Lowest level of a hexomino with free and attractive walls

· · A B C
D E F · ·

In the union of these 6 unit squares, a particle has the energy ∫|∇ψ|² + ∮αψ², so that ∂ψ/∂n + αψ = 0 on the boundary. Here α = −2 along the top of DE, the left of A and the right of C; and α = 0 (free, or Neumann) on every other wall. Bound the lowest eigenvalue λ, in the continuum. Also bound s = ∫ψ² over the walls with α = −2, for the normalized ground state.

Bounds are rounded outwards (lower ones down, upper ones up). Gaps and the bounds on s come from the printed numbers.

A constant ψ gives λ ≤ (−2×4)/6 = −4/3. Along a straight run of squares, the energy per unit probability is at least the lowest level of an interval with the same length and end coefficients.

direction | runs | length | α at the ends | level ≥
along x | ABC | 3 | −2, −2 | −4.0388
along x | DEF | 3 | 0, 0 | 0
along y | AF | 2 | 0, 0 | 0
along y | B, C | 1 | 0, 0 | 0
along y | D, E | 1 | −2, 0 | −4.2657

No square's two runs are cheaper than D's, so slicing gives λ ≥ −4.2657.

From above, try a piecewise bilinear ψ with these corner values:

 ·  ·  0  0  2 17
 0  0  0  0  2 17
 0  0  0  0  ·  ·

Summed over A to F, ∫|∇ψ|² = (0 + 24 + 1350 + 0 + 0 + 0)/6 = 229 and ∫ψ² = (0 + 48 + 3924 + 0 + 0 + 0)/36 = 331/3. The integral of ψ² is 289 where α = −2. So λ ≤ −1047/331 ≤ −3.163.

Hersch's method gives each shared edge its own number p, and adds p∫ψ² over that edge to the energy on one side and −p∫ψ² on the other, which changes nothing in total. Each square then separates into intervals with these Robin coefficients at their ends (α at walls), and λ is at least the lowest square's level. The table gives each interval's two coefficients and its ground state, with rounded constants and coordinates measured within the square, and adds up the exact levels, each rounded down.

square | x ends: ground state | y ends: ground state | level ≥
A | (−2, −1.482): cosh(2.24(1−x) − 0.80) | (1.572, 0): cos(1.00(1−y)) | −5.0068 + 1.0058 = −4.0010
B | (1.482, −1.989): cosh(2.00x + 0.95) | (0, 0): 1 | −3.9995
C | (1.989, −2): cosh(2.00x + 2.9) | (0, 0): 1 | −4.0009
D | (0, 0.291): cos(0.515x) | (0, −2): cosh(2.07y) | 0.2648 − 4.2657 = −4.0009
E | (−0.291, 0.855): sin(0.514(1−x) + 0.54) | (0, −2): cosh(2.07y) | 0.2645 − 4.2657 = −4.0012
F | (−0.855, 0): cosh(1.08(1−x)) | (0, −1.572): cosh(1.68y) | −1.1635 − 2.8365 = −4.0000

Hence λ ≥ −4.0012, set by E. Subdividing tightens this. Each row below uses the optimal p on its grid for the lower bound, and Rayleigh–Ritz with piecewise biquadratic functions for the upper one. Graded parts grow as 1:3:5:… from both ends.

parts per side | numbers p | functions | lower | upper | gap/(−upper) | time
1 | 5 | 39 | −4.0008 | −3.9398 | 1.5% | 5 ms
2 equal | 34 | 125 | −4.0008 | −3.9955 | 0.13% | 10 ms
4 graded | 164 | 441 | −4.0007 | −3.9996 | 0.028% | 20 ms
8 graded | 712 | 1649 | −4.000643 | −4.000560 | 0.0021% | 50 ms
16 graded | 2960 | 6369 | −4.0006362 | −4.0006289 | 0.00018% | 0.2 s

If α = −2 is changed to β, the old ground state shows that the new level is at most −4.0006289 + (β + 2)s.

β | lower | upper | hence
−3 | −9.0000 | −8.9998 | s ≤ 5.00
−2.2 | −4.8402 | −4.8401 | s ≤ 4.20
−1.8 | −3.2426 | −3.2424 | s ≥ 3.79
−1 | −1.1644 | −1.1642 | s ≥ 2.83

The best biquadratic trial state has s = 4.00, with 99.7% along the right of C, 0.2% along the top of DE and 0.1% along the left of A.